Building the Kantorovich potential of three electrons on 12 sites of a honeycomb lattice

A finite lattice model has three electrons, at most one per site. Along two unit vectors at 60°, the sites are A (6,0), B (5,1), C (2,2), D (3,2), E (5,2), F (6,2), G (0,3), H (1,3), J (3,3), K (4,3), L (1,4), M (4,4):

           A
          B
     C D   E F
  G H   J K
     L     M

The Coulomb pair energy 120/r is rounded to w = 120, 69, 60, 45, 40, 35, 33, 30, 28, 26, 23, 22 at squared distances r² = 1, 3, 4, 7, 9, 12, 13, 16, 19, 21, 27, 31. The mean occupations are ρ = A 0.3, B 0.4, C 0.4, D 0.3, E 0.1, F 0.2, G 0.1, H 0.3, J 0.3, K 0.2, L 0.2, M 0.2. A plan is a mixture of configurations (lists of occupied sites) with these means, and V is the least mean repulsion of any plan. No quantum state with these occupations has less.

The pair energies are
    B  C   D   E   F  G   H   J   K   L   M
A 120 35  45  69  60 23  28  40  45  26  35
B     45  69 120  69 28  35  60  69  33  45
C        120  40  30 69 120  69  45  69  35
D             60  40 45  69 120  69  60  45
E                120 26  33  69 120  35  69
F                    22  26  45  69  28  60
G                       120  40  30  69  26
H                            60  40 120  33
J                               120  69  69
K                                    45 120
L                                        40

Given any potential u on the sites, call a configuration's repulsion minus its sum of u its net energy. If c is the lowest of the 220 net energies, averaging gives V ≥ c + Σ u_i ρ_i. Start from u = 0. The lowest configuration is AGM, so V ≥ c = 23 + 35 + 26 = 84.

If every lowest configuration has at most k electrons in a set S, but ρ(S) > k, raising u on S by δ gains δ(ρ(S) − k), until a fuller configuration ties. Each step scans many sets for an S with a large gain. It lists the configurations that are lowest, then one that ties with them soonest and its present net energy.
1. S = BCDEJKL has ρ = 1.9 but gets none from AGM. AGK has 1 there, at 98, so δ = 14. Now u = (0, 14, 14, 14, 14, 0, 0, 0, 14, 14, 14, 0), c = 84, V ≥ 110.6.
2. S = BCDEHJK has ρ = 2 but gets at most 1 from AGK, AGM. ACK has 2 there, at 125 − 14 − 14 = 97, so δ = 13. Now u = (0, 27, 27, 27, 27, 0, 0, 13, 27, 27, 14, 0), c = 71, V ≥ 123.6.
3. S = CDHJ has ρ = 1.3 but gets at most 1 from ACK, AGK, BCM. AHJ has 2 there, at 128 − 13 − 27 = 88, so δ = 17. Now u = (0, 27, 44, 44, 27, 0, 0, 30, 44, 27, 14, 0), c = 54, V ≥ 128.7.
4. S = DJKLM has ρ = 1.2 but gets 1 from ACK, AHJ, BCM, BHJ. DEL has 2 there, at 155 − 44 − 27 − 14 = 70, so δ = 16. Now u = (0, 27, 44, 60, 27, 0, 0, 30, 60, 43, 30, 16), c = 38, V ≥ 131.9.
5. S = ABCDEFGH has ρ = 2.1 but gets 2 from ACK, AHJ, BCM, BHJ, DEL, DFL. DEG has 3 there, at 131 − 60 − 27 = 44, so δ = 6. Now u = (6, 33, 50, 66, 33, 6, 6, 36, 60, 43, 30, 16), c = 26, V ≥ 132.5.

The lowest configurations can now be mixed into ρ, and such a plan attains the bound:
probability | configuration | repulsion | sum of u
0.2 | ACK | 35 + 45 + 45 = 125 | 99
0.2 | BCM | 45 + 45 + 35 = 125 | 99
0.2 | BHJ | 35 + 60 + 60 = 155 | 129
0.2 | DFL | 40 + 60 + 28 = 128 | 102
0.1 | AHJ | 28 + 40 + 60 = 128 | 102
0.1 | DEG | 60 + 45 + 26 = 131 | 105
Hence V = 0.2·125 + 0.2·125 + 0.2·155 + 0.2·128 + 0.1·128 + 0.1·131 = 132.5, which is 116.97 below the mean field, Σ_{i<j} w_ij ρ_i ρ_j = 249.47. Relative to that 116.97, the gap was 41% initially, 19% after step 1, 3.2% after step 3 and 0.51% after step 4.

A state with this density exceeds V by its mean net energy above c. The next configurations are DEH (1 above), DFH (1 above), ACJ (2 above), AHK (2 above), BHM (2 above) and CFJ (2 above), which ties with one other. So any state with this density, quantum or classical, whose repulsion is at most 132.6 has at least 90% of its probability on the seven lowest ones.